Weighted clusters for the spin-1/2 Heisenberg model in a field on the breathing pyrochlore lattice, J = (1, 0.4), h = 1.5

Spins 1/2 sit on the infinite breathing pyrochlore lattice. Its 3D cell has four sites (A1 to A4), and A2(0,0,1) is A2 shifted by (0,0,1) cells. Each cell's twelve bonds form two symmetry classes:
class 1, J₁ = 1: A1–A2, A1–A3, A1–A4, A2–A3, A2–A4, A3–A4 (making tetrahedra)
class 2, J₂ = 0.4: A1–A2(0,0,1), A1–A3(0,−1,0), A1–A4(−1,0,0), A2–A3(0,−1,−1), A2–A4(−1,0,−1), A3–A4(−1,1,0) (making tetrahedra)
H = Σ J Sᵢ·Sⱼ − h Σ Sᶻᵢ counts each bond once, with h = 1.5 and ħ = 1. Bound the ground-state energy per site, e.

Bounds are rounded outwards (lower ones down, upper ones up), and a tiny safety margin can shift even round values. Unless stated otherwise, gaps and percentages come from the printed numbers.

Let c₁, c₂ be the means of ⟨S·S⟩ over each class and m that of ⟨Sᶻ⟩ over the sites. Then e = 1.5 c₁ + 0.6 c₂ − 1.5 m. Let each bond take the field (5/14)|J| from each end. One bond splits by its total Sᶻ, with levels −0.75, 0.25, −3/28, 17/28 in class 1; −0.3, 0.1, −3/70, 17/70 in class 2. Term by term, e ≥ −(3/2) × 0.75 − (3/2) × 0.3 = −1.5750.

Any state bounds e from above. These repeat a unit along the given cell vectors, perhaps with commuting or disjoint gates on top, so that interval arithmetic can evaluate them on the infinite lattice.
optimized unit | repeated by | e ≤
four unentangled spins | (1,0,0) (0,1,0) (0,0,1) | −0.3758
four spins with 12 commuting gates exp(−iθSᶻSᶻ), one a bond, in local axes | (1,0,0) (0,1,0) (0,0,1) | −0.4806
one 16-site cluster | (1,0,0) (1,−2,0) (0,1,2) | −0.4865
one 16-site cluster joined by four 4-site gates | (1,1,1) (1,−1,1) (1,−1,−1) | −0.4935

For Anderson's cluster bound, spread one cell's total couplings, 6 for c₁, 2.4 for c₂ and −6 for m, over the matching terms in a cluster, to make an operator W. Averaged over its symmetry copies, ⟨W⟩ = 4e in the ground state, so e ≥ λ/4 for its lowest eigenvalue λ. The weights can be tuned, and other terms added with weights that cancel over equivalent places, since neither changes that average. These are six of 46 clusters tried with tuned weights, each the best trade-off of bound and simplicity in its size range, except IV, picked as a weaker contrast:
I, a class-1 triangle with two of its ten neighbours: A1, A2, A4, A1(0,0,−1), A4(−1,0,−1)
II, A1 with its six neighbours: A1, A2, A3, A4, A2(0,0,1), A3(0,−1,0), A4(−1,0,0)
III, A1 with its six neighbours and one further site: A1, A2, A3, A4, A2(0,0,1), A3(0,−1,0), A4(−1,0,0), A1(0,0,−1)
IV, a class-1 bond with four of its eight neighbours and two further sites: A1, A2, A3, A4, A1(0,0,−1), A2(0,0,1), A3(1,−1,0), A4(−1,1,0)
V, a class-2 bond with its eight neighbours and two further sites: A1, A2(0,0,1), A3(0,−1,0), A4(−1,0,0), A2, A1(0,0,1), A3(−1,0,0), A4(0,−1,0), A3, A4, A3(0,0,1), A4(0,0,1)
VI, a class-2 bond with its eight neighbours and four further sites: A1, A2(0,0,1), A3(0,−1,0), A4(−1,0,0), A2, A1(0,0,1), A3(−1,0,0), A4(0,−1,0), A1(0,0,−1), A2(0,0,2), A3, A4, A3(0,0,1), A4(0,0,1)

The table has certified lower bounds on e, with the number of free weights in brackets. The gap is from a row's best bound to the best trial state's energy, relative to that energy's magnitude, 0.4935.
cluster | sites | bonds by class | equal weights | tuned weights | added pair terms | added three-site terms | gap | seconds
I | 5 | 3+3 | −0.8382 | −0.7058 (4) | −0.6995 (8) | −0.6982 (10) | 41% | 0.3
II | 7 | 6+6 | −0.6607 | −0.5310 (4) | −0.5280 (8) | −0.5274 (14) | 6.9% | 0.7
III | 8 | 6+7 | −0.7257 | −0.5310 (12) | −0.5280 (36) | −0.5269 (108) | 6.8% | 3
IV | 8 | 6+4 | −0.7907 | −0.6450 (2) | −0.6450 (4) | −0.6450 (5) | 31% | 2
V | 12 | 14+6 | −0.6163 | −0.5244 (10) | −0.5230 (40) | −0.5200 (178) | 5.4% | 45
VI | 14 | 14+8 | −0.6799 | −0.5244 (12) | −0.5229 (48) | not run | 6.0% | 36
On V, tuned weights close 75% of the gap from −0.6163, added pair terms 1.1% and added three-site terms 2.4%. The 7 sites of II beat the 8 of IV by 0.1176.

Number the sites of V from 1 to 12. Each row's terms share its weight evenly.
for | terms | equal weight | mean in a ground state of that W | tuned weight
c₁ | 1–5, 2–6 | 6/7 | −0.353 | 1.106
c₁ | 1–9, 1–10, 2–11, 2–12 | 12/7 | −0.353 | 2.211
c₁ | 3–8, 4–7 | 6/7 | 0.195 | 0.013
c₁ | 5–9, 5–10, 6–11, 6–12 | 12/7 | 0.250 | 1.78
c₁ | 9–10, 11–12 | 6/7 | 0.250 | 0.89
c₂ | 1–2 | 0.4 | 0.121 | 0.501
c₂ | 1–3, 1–4, 2–3, 2–4 | 1.6 | −0.322 | 1.593
c₂ | 3–4 | 0.4 | 0.250 | 0.306
m | 1, 2 | −1 | −0.286 | −2.148
m | 3, 4 | −1 | 0.425 | −0.759
m | 5, 6 | −1 | 0.455 | −1.029
m | 7, 8 | −1 | 0.497 | −0.006
m | 9, 10, 11, 12 | −2 | 0.455 | −2.058
Equal weights let m be −0.286 on site 1 but 0.497 on the equivalent site 7. Tuning gives these two terms the weights −1.1 and −0.0030, and both means become 0.179 in a mixture of the tuned W's lowest states. For total Sᶻ = 0, 1, 2, 3, 4, W's lowest levels are −2.0916, −2.0947, −2.0977, −2.0972, −2.0972, and no other sector goes below the least of them. With these rounded weights, interval Cholesky factorization proves W ≥ −2.0977, so e ≥ −0.5245. The table's −0.5244 comes from a separate certificate, with the weights tuned to seven decimals.

That optimum still tells apart operators that the lattice makes equivalent. Added terms equalize the sets (a), (b) and (c) in turn, each the best of up to four tried, using seven of the 30 further free weights.
set | added terms | mean just before its turn | weight
(a) | Sᶻ₁Sᶻ₆, Sᶻ₂Sᶻ₅ | 0.029 | −0.013
(a) | Sᶻ₄Sᶻ₈, Sᶻ₃Sᶻ₇ | −0.050 | −0.0323
(a) | Sᶻ₃Sᶻ₉, Sᶻ₃Sᶻ₁₁, Sᶻ₄Sᶻ₁₀, Sᶻ₄Sᶻ₁₂ | 0.052 | 0.0453
(b) | SˣSˣ + SʸSʸ on 1–6, 2–5 | 0.028 | −0.0014
(b) | SˣSˣ + SʸSʸ on 3–7, 4–8 | 0.032 | −0.0035
(b) | SˣSˣ + SʸSʸ on 3–9, 3–11, 4–10, 4–12 | 0.091 | 0.0049
(c) | Sᶻ₁Sᶻ₇, Sᶻ₁Sᶻ₈, Sᶻ₂Sᶻ₇, Sᶻ₂Sᶻ₈ | 0.033 | −0.0451
(c) | Sᶻ₁Sᶻ₁₁, Sᶻ₁Sᶻ₁₂, Sᶻ₂Sᶻ₉, Sᶻ₂Sᶻ₁₀ | 0.043 | −0.0267
(c) | Sᶻ₃Sᶻ₅, Sᶻ₄Sᶻ₅, Sᶻ₃Sᶻ₆, Sᶻ₄Sᶻ₆ | 0.058 | 0.0385
(c) | Sᶻ₃Sᶻ₁₀, Sᶻ₃Sᶻ₁₂, Sᶻ₄Sᶻ₉, Sᶻ₄Sᶻ₁₁ | 0.066 | 0.0333
The 13 earlier weights are now 1.1047, 2.2097, 0.0111, 1.7833, 0.8912, 0.4934, 1.5933, 0.3133, −2.1258, −0.7881, −1.0324, 0.0113, −2.065. With this rounding, W ≥ −2.0950, so e ≥ −0.5238, a gain of 0.0007. With unrounded weights, the three steps bring 47%, 22% and 31% of the gain. The table's −0.5230 comes from a separate certificate, with all 40 free weights tuned to seven decimals.

The best lower bound is the table's entry for V with added three-site terms, whose certificate isn't printed. So −0.5200 ≤ e ≤ −0.4935, which is 0.1177 to 0.1442 below the unentangled state's −0.3758. Diagonalizing 16 sites with periods (1,1,1) (1,−1,1) (1,−1,−1) gives an uncertified −0.5066.
uncertified mean | optimum of cluster V | best trial state | difference × coefficient in e
c₁ | −0.1213 | −0.0748 | 0.0698
c₂ | −0.1040 | −0.0107 | 0.0560
m | 0.1837 | 0.2500 | −0.0995
The last column adds up to 0.0263, which differs from cluster V's gap of 0.0265 owing to rounding.

Retuning cluster V, without added terms, at other values of h gives these bounds, beside its uncertified means:
h | e ≥ | c₁ | c₂ | m
0 | −0.4187 | −0.23 | −0.12 | 0.00
0.5 | −0.4264 | −0.22 | −0.14 | 0.02
1 | −0.4540 | −0.17 | −0.15 | 0.11
2 | −0.6506 | −0.06 | −0.05 | 0.27
2.5 | −0.7879 | −0.03 | −0.03 | 0.29
3.5 | −1.2251 | 0.25 | 0.25 | 0.50
Used as a trial state at another h, the original ground state has energy e + (−m)(h − 1.5), which can't be below that row's bound. Since e ≤ −0.4935, h = 2.5 gives m ≤ (−0.7879 + 0.4935)/(−1) ≤ 0.295 and h = 1 gives m ≥ (−0.4540 + 0.4935)/0.5 ≥ 0.079.